A one-dimensional cluster A₂B₂ with contact forces

The real line holds two bosons A of mass 1 and two bosons B of mass 3. H = Σpᵢ²/2mᵢ + Σgᵢⱼδ(xᵢ − xⱼ) over six pairs (ħ = 1), where g(AA) = −1, g(AB) = −3 and g(BB) = −4. Is A₂B₂ stable, and where is the bottom E of its spectrum?

Decimal bounds, including those on the margin of stability, are rounded outwards (lower ones down, upper ones up). Percentages come from the printed bounds.

A pair of reduced mass μ has the cusp exp(−κ|x|), with κ = −μg: κ(AA) = 1 × 1/2 = 1/2, κ(AB) = 3 × 3/4 = 9/4 and κ(BB) = 4 × 3/2 = 6. So A₂ is bound at −½ × 1/2 × 1 = −1/4, AB is bound at −½ × 9/4 × 3 = −27/8 and B₂ is bound at −½ × 6 × 4 = −12.

Hall–Post: the internal kinetic energy is the sum of the pairs' relative ones with weights (mᵢ + mⱼ)/8, and each weight divides that pair's energy. That gives E ≥ −(1/4)/(1/4) − 4 × (27/8)/(1/2) − 12/(3/4) = −44.

Barta: E is at least the least Hψ/ψ of any positive ψ. The product ψ of the six cusps cancels every δ, and decays in each gap at the rate a = Σκ of the pairs spanning it. With vᵢ = −∂ᵢ ln ψ/mᵢ, the four orderings up to reflection have
ordering | a | v | Hψ/ψ = −Σ½mv² | probability
AABB | 5, 9, 21/2 | −5, −4, −1/2, 7/2 | −25/2 − 8 − 3/8 − 147/8 = −157/4 | 0.3482
ABAB | 5, 11, 21/2 | −5, −2, 1/2, 7/2 | −25/2 − 6 − 1/8 − 147/8 = −37 | 0.2849
ABBA | 5, 11, 5 | −5, −2, 2, 5 | −25/2 − 6 − 6 − 25/2 = −37 | 0.2991
BAAB | 21/2, 11, 21/2 | −7/2, −1/2, 1/2, 7/2 | −147/8 − 1/8 − 1/8 − 147/8 = −37 | 0.0678
The least value, in AABB, proves E ≥ −157/4 = −39.2500. The probabilities go as 1/Πa, halved for ABBA and BAAB with no separate mirror image, and averaging with their unrounded values gives E ≤ −167116/4423 ≤ −37.7834.

The v need not be a gradient. Squaring ∂ᵢ + mᵢvᵢ proves E ≥ −max Σ½mv² whenever the separation speeds of two neighbours, before and after their exchange, add up to at least −2g: 2 for AA, 6 for AB and 8 for BB. The optimum rounds to this, with v reversed and negated in mirror images.
ordering | v | Σ½mv²
AABB | −4.88, −3.88, −0.54, 3.46 | 37.8292
ABAB | −5.02, −2.06, 0.6, 3.52 | 37.7312
ABBA | −5.08, −2, 2, 5.08 | 37.8064
BAAB | −3.54, −0.5, 0.5, 3.54 | 37.8448
In AABB, for instance, AA has 2 × 1 = 2, AB has 3.34 + 2.66 = 6 with ABAB and BB has 2 × 4 = 8. Hence E ≥ −37.8448.

For an upper bound, let the rate in a gap depend freely on the two groups that it separates: a = 5 for A–AB₂, 10.5 for B–A₂B, 8.9 for A₂–B₂ and 11.1 for AB–AB.
ordering | probability | v | Σ½mv² | contacts Σga
AABB | 0.3528 | −5, −3.9, −8/15, 3.5 | 38.91 | −5 − 26.7 − 42 = −73.7
ABAB | 0.2829 | −5, −61/30, 0.6, 3.5 | 37.26 | −15 − 33.3 − 31.5 = −79.8
ABBA | 0.2970 | −5, −61/30, 61/30, 5 | 37.40 | −15 − 44.4 − 15 = −74.4
BAAB | 0.0673 | −3.5, −0.6, 0.6, 3.5 | 37.11 | −31.5 − 11.1 − 31.5 = −74.1
The unrounded entries give E ≤ −37.7878, and sums of 3, 8 and 24 such functions, with identical particles told apart and then symmetrized, give −37.7898, −37.7911 and −37.7915 (0.93 s).

Against E ≤ −37.7915, relative gaps are 16% for Hall–Post, 3.9% for Barta and 0.012% for the unrounded v, whose bound is −37.7960 (10 ms). Uncertified, the optimum's multipliers (and the trial state) give probability 0.359 (0.355) to AABB, 0.293 (0.295) to ABBA and 0.281 (0.283) to ABAB, the trial state's three likeliest orderings, while ⟨δ⟩ is 2.49 (2.50) for AA, 3.77 (3.76) for AB and 6.98 (6.98) for BB.

The same bound on the fragments gives thresholds of at least −23.5743 for A + AB₂, −49/4 for A₂ + B₂, at least −8.1911 for B + A₂B and −27/4 for AB + AB. So A₂B₂ is stable, by at least 14.2172, or about 38% of |E|.